The order of the low levels of BHeH⁶⁺ (line with spacings R and 3R/2, R = 1 bohr)

Two electrons move in the continuum around fixed nuclei: B, He and H lie on a line in that order, with spacings R and 3R/2, where R = 1. In atomic units Ĥ = h₁ + h₂ + 1/r₁₂, with h = −∇²/2 − 5/r_B − 2/r_He − 1/r_H. Energies omit the nuclear repulsion, 10/1 + 2/1.5 + 5/2.5 ≈ 13.333. The point group is C∞v, of whose rotations about the z axis only multiples of 45° are used to sort the states. Levels are numbered 1¹Σ⁺, 2¹Σ⁺, … in each sector. How much of their order can be proved?

Bounds are rounded outwards (lower ones down, upper ones up). Gaps come from the printed numbers.

The states of h below −2.29 are counted by the eigenvalues above 1 of its Birman–Schwinger kernel. Expanding that in 1518 Sturmians, with a bound on the rest, shows that eigenvalue number 16 is at most 0.956, so there are only 15: 7×σ + 3×π + δ. Gaussian orbitals |i⟩ approximate those, and 7×σ + 3×π + δ more allow for correlation. Bounds on their residuals prove h ≥ Σ eᵢ|i⟩⟨i| − 2.29(1 − P), where P projects on all 30. These are the main ones used below, with their radius about the centre of charge, their mean inverse distance from each kind of centre (which shows where they sit) and their e:

orbital | √⟨r²⟩ | ⟨1/r_B⟩ | ⟨1/r_He⟩ | ⟨1/r_H⟩ | e
1σ | 0.647 | 4.98 | 1.02 | 0.40 | −14.924
2σ | 0.724 | 1.27 | 2.36 | 0.60 | −7.251
1π | 1.05 | 1.33 | 0.94 | 0.42 | −5.249
3σ | 1.43 | 1.33 | 0.66 | 0.35 | −4.703
4σ | 1.5 | 0.88 | 1.03 | 1.00 | −4.011
5σ | 1.7 | 0.73 | 1.01 | 0.59 | −3.361
2π | 1.5 | 0.77 | 0.84 | 0.55 | −3.300

Without repulsion a configuration has its bare energy, the sum of its e. A state with an electron outside P is only known to lie above −14.924 − 2.29 = −17.214, a ceiling on every bound from these orbitals. Bazley's projection restores part of the repulsion: by Cauchy–Schwarz, 1/r₁₂ is at least the operator that is (Q r₁₂ Q)⁻¹ on a set Q of configurations and 0 elsewhere, so that replacement lowers every level. Here Q holds all 900 products, and the true Ĥ in the same space gives upper bounds (24 s). Each gap is relative to the level's distance below the one-electron ion at −14.921.

level | leading configuration (uncertified) | its bare energy | lower | upper | gap
1¹Σ⁺ | (1σ)² 98% | −14.924 − 14.924 = −29.848 | −27.114 | −26.881 | 1.9%
1³Σ⁺ | 1σ 2σ 99% | −14.924 − 7.251 = −22.175 | −21.130 | −21.116 | 0.23%
2¹Σ⁺ | 1σ 2σ 97% | −14.924 − 7.251 = −22.175 | −20.992 | −20.947 | 0.75%
1³Π | 1σ 1π 97% | −14.924 − 5.249 = −20.173 | −19.058 | −19.038 | 0.49%
1¹Π | 1σ 1π 95% | −14.924 − 5.249 = −20.173 | −18.954 | −18.912 | 1.1%
2³Σ⁺ | 1σ 3σ 97% | −14.924 − 4.703 = −19.627 | −18.629 | −18.616 | 0.35%
3¹Σ⁺ | 1σ 3σ 93% | −14.924 − 4.703 = −19.627 | −18.505 | −18.466 | 1.1%
3³Σ⁺ | 1σ 4σ 91% | −14.924 − 4.011 = −18.935 | −18.256 | −18.242 | 0.42%
4¹Σ⁺ | 1σ 4σ 87% | −14.924 − 4.011 = −18.935 | −18.199 | −18.168 | 0.95%
4³Σ⁺ | 1σ 5σ 93% | −14.924 − 3.361 = −18.285 | −17.582 | −17.546 | 1.4%
5¹Σ⁺ | 1σ 5σ 90% | −14.924 − 3.361 = −18.285 | −17.563 | −17.521 | 1.6%
2³Π | 1σ 2π 98% | −14.924 − 3.300 = −18.224 | −17.533 | −17.485 | 1.9%
2¹Π | 1σ 2π 96% | −14.924 − 3.300 = −18.224 | −17.511 | −17.448 | 2.5%

The same calculation puts every other level at −17.214 or above, so exactly 5·1 + 2·2 + 4·3 + 2·6 = 33 states lie lower, counting each level's spin and spatial degeneracy. The proved order is 1¹Σ⁺ < 1³Σ⁺ < 2¹Σ⁺ < 1³Π < 1¹Π < 2³Σ⁺ < 3¹Σ⁺ < 3³Σ⁺ < 4¹Σ⁺ < {4³Σ⁺, 5¹Σ⁺, 2³Π, 2¹Π}, with chains of overlapping enclosures in braces. Within braces, 4³Σ⁺ lies below 2³Π and 2¹Π; 5¹Σ⁺ lies below 2¹Π.

Separate Temple–Lehmann bounds with correlated Gaussians narrow 1¹Σ⁺ to [−26.8920605, −26.8920234], 1³Σ⁺ to [−21.117879, −21.117746], 2¹Σ⁺ to [−20.95114, −20.95071] and 1³Π to [−19.04296, −19.04164].

Where one configuration makes up at least half of both a triplet and a singlet of the same symmetry, the best of these enclosures test Hund's rule. The means are those of the pure configuration in each spin:

configuration | levels | ⟨r₁₂⟩ | ⟨1/r₁₂⟩ | singlet − triplet | lower level
1σ 2σ | 1³Σ⁺, 2¹Σ⁺ | 1.06, 1.01 | 1.08, 1.28 | [0.166606, 0.167169] | triplet
1σ 1π | 1³Π, 1¹Π | 1.01, 0.947 | 1.19, 1.38 | [0.08764, 0.13096] | triplet
1σ 3σ | 2³Σ⁺, 3¹Σ⁺ | 1.13, 1.10 | 1.06, 1.28 | [0.111, 0.163] | triplet
1σ 4σ | 3³Σ⁺, 4¹Σ⁺ | 1.71, 1.69 | 0.765, 0.875 | [0.043, 0.088] | triplet
1σ 5σ | 4³Σ⁺, 5¹Σ⁺ | 1.75, 1.74 | 0.710, 0.732 | [−0.017, 0.061] | undecided
1σ 2π | 2³Π, 2¹Π | 1.64, 1.63 | 0.743, 0.782 | [−0.026, 0.085] | undecided